Seven quantum particles joined as a network of 12 bonds: bounds from springs

Seven distinguishable particles of mass 1, except that number 7 has mass 2, move in the one-dimensional continuum at zero total momentum. They are bonded along 12, 14, 15, 16, 17, 23, 25, 34, 35, 45, 46, 57, and H = Σpᵢ²/2mᵢ + Σ_bonds v(r), with ħ = 1. Bound the ground-state energy E for v = √r and v = r⁴.

Bounds are rounded outwards (lower ones down, upper ones up), and the constants in their formulas in the safe direction. Percentages come from the printed numbers.

If the kinetic energy is at least Σap², with each p conjugate to its bond, then E is at least the sum of the lowest levels e(a) of ap² + v. The naive split divides each particle's 1/2m equally among its bonds. Any springs kr²/2 on the bonds give a split that wastes nothing: if their ground state has ⟨r²⟩ = (1/2)D on a bond, then a = kD²/2 and p = Σₗ⟨rₗ·r⟩pₗ/⟨r²⟩ (optimized Hall–Post). In the tables D, a and e are rounded down in turn, and sums count each bond of a row. For k = 1 the normal modes' z = ω² solve 2z⁶ − 46z⁵ + 418z⁴ − 1900z³ + 4494z² − 5159z + 2224 = 0, and are 1.10, 1.76, 3.48, 4.40, 5.96, 6.30, so Σω = ΣD ≈ 11.29.
bonds | naive a | D | a
12 | 1/10 + 1/6 = 4/15 | 0.95949 | 0.46031
14 | 1/10 + 1/8 = 9/40 | 0.88095 | 0.38803
15 | 1/10 + 1/10 = 1/5 | 0.83577 | 0.34925
16 | 1/10 + 1/4 = 7/20 | 1.04659 | 0.54767
17 | 1/10 + 1/8 = 9/40 | 0.86793 | 0.37665
23 | 1/6 + 1/6 = 1/3 | 1.01920 | 0.51938
25 | 1/6 + 1/10 = 4/15 | 0.93023 | 0.43266
34 | 1/6 + 1/8 = 7/24 | 0.99093 | 0.49097
35 | 1/6 + 1/10 = 4/15 | 0.93367 | 0.43586
45 | 1/8 + 1/10 = 9/40 | 0.88922 | 0.39535
46 | 1/8 + 1/4 = 3/8 | 1.06693 | 0.56916
57 | 1/10 + 1/8 = 9/40 | 0.86855 | 0.37718

For v = √r, scaling gives e(a) ≥ 1.05961 a^(1/5). The best springs obey k ∝ 1/D^(3/4), solved by iteration (0.08 s) and rounded.
bond | naive e | e at k = 1 | tuned k | D | a | e
12 | 0.813 | 0.90731 | 0.88 | 1.01502 | 0.45331 | 0.90453
14 | 0.786 | 0.87683 | 0.95 | 0.92358 | 0.40517 | 0.88445
15 | 0.767 | 0.85856 | 1 | 0.85781 | 0.36791 | 0.86754
16 | 0.858 | 0.93939 | 0.8 | 1.15260 | 0.53139 | 0.93374
17 | 0.786 | 0.87163 | 0.98 | 0.88299 | 0.38203 | 0.87410
23 | 0.850 | 0.92948 | 0.83 | 1.10077 | 0.50285 | 0.92349
25 | 0.813 | 0.89613 | 0.9 | 0.98146 | 0.43346 | 0.89647
34 | 0.828 | 0.91908 | 0.85 | 1.06176 | 0.47911 | 0.91460
35 | 0.813 | 0.89746 | 0.9 | 0.98860 | 0.43979 | 0.89907
45 | 0.786 | 0.88012 | 0.94 | 0.92693 | 0.40382 | 0.88386
46 | 0.870 | 0.94665 | 0.79 | 1.18061 | 0.55056 | 0.94038
57 | 0.786 | 0.87187 | 0.98 | 0.88165 | 0.38088 | 0.87358
Summing over bonds gives E ≥ 9.756 (naive), 10.79451 (k = 1) and 10.79581 (tuned k). Parabolas α + 0.911 kr²/2 that touch v lie above it, so envelope theory gives Σα + (1/2)Σω ≤ 7.643 + 5.337 × √0.911, and E ≤ 12.737. A Gaussian with variances sD has ⟨H⟩ ≤ 1.3342/s + 9.8468 s^(1/4), so E ≤ 10.890 at s = 0.613. Write it as exp(−ρ²/4s). Any function of this hyperradius ρ sees at most −0.88947∇² + 6.4962 √ρ in 6 dimensions, the operator that reproduces those terms, so E ≤ 10.862.
Thus 10.79581 ≤ E ≤ 10.862. Relative to the best upper bound, the three splits fall short by 10%, 0.62% and 0.61%, and the envelope misses by 17%. Tuning the springs closes 2% of the gap left at k = 1.

For v = r⁴, scaling gives e(a) ≥ 1.06036 a^(2/3). The best springs obey k ∝ D, solved by iteration (0.06 s) and rounded.
bond | naive e | e at k = 1 | tuned k | D | a | e
12 | 0.4393 | 0.63215 | 0.93 | 1.00306 | 0.46785 | 0.63903
14 | 0.3922 | 0.56410 | 0.86 | 0.92957 | 0.37156 | 0.54803
15 | 0.3626 | 0.52586 | 0.83 | 0.89584 | 0.33304 | 0.50946
16 | 0.5266 | 0.70979 | 0.99 | 1.06423 | 0.56062 | 0.72093
17 | 0.3922 | 0.55302 | 0.86 | 0.93230 | 0.37374 | 0.55017
23 | 0.5097 | 0.68513 | 0.97 | 1.04911 | 0.53380 | 0.69775
25 | 0.4393 | 0.60657 | 0.9 | 0.97728 | 0.42978 | 0.60388
34 | 0.4663 | 0.65991 | 0.95 | 1.02740 | 0.50138 | 0.66921
35 | 0.4393 | 0.60956 | 0.9 | 0.97885 | 0.43116 | 0.60517
45 | 0.3922 | 0.57118 | 0.87 | 0.94358 | 0.38729 | 0.56339
46 | 0.5514 | 0.72824 | 1 | 1.08093 | 0.58420 | 0.74101
57 | 0.3922 | 0.55354 | 0.86 | 0.93508 | 0.37598 | 0.55236
Summing over bonds gives E ≥ 5.3033 (naive), 7.39905 (k = 1) and 7.40039 (tuned k). Parabolas α + 1.67 kr²/2 that touch v lie below it, so envelope theory gives Σα + (1/2)Σω ≥ −1.7384 + 5.3957 × √1.67, and E ≥ 5.2343. A Gaussian with variances sD has ⟨H⟩ ≤ 1.3490/s + 35.032 s², so E ≤ 7.5498 at s = 0.268. Functions of its hyperradius see at most −0.89934∇² + 0.72984 ρ⁴ in 6 dimensions, so E ≤ 7.4895.
Thus 7.40039 ≤ E ≤ 7.4895. Relative to the best upper bound, the three splits fall short by 29%, 1.2% and 1.2%, and the envelope misses by 30%. Tuning the springs closes 1% of the gap left at k = 1.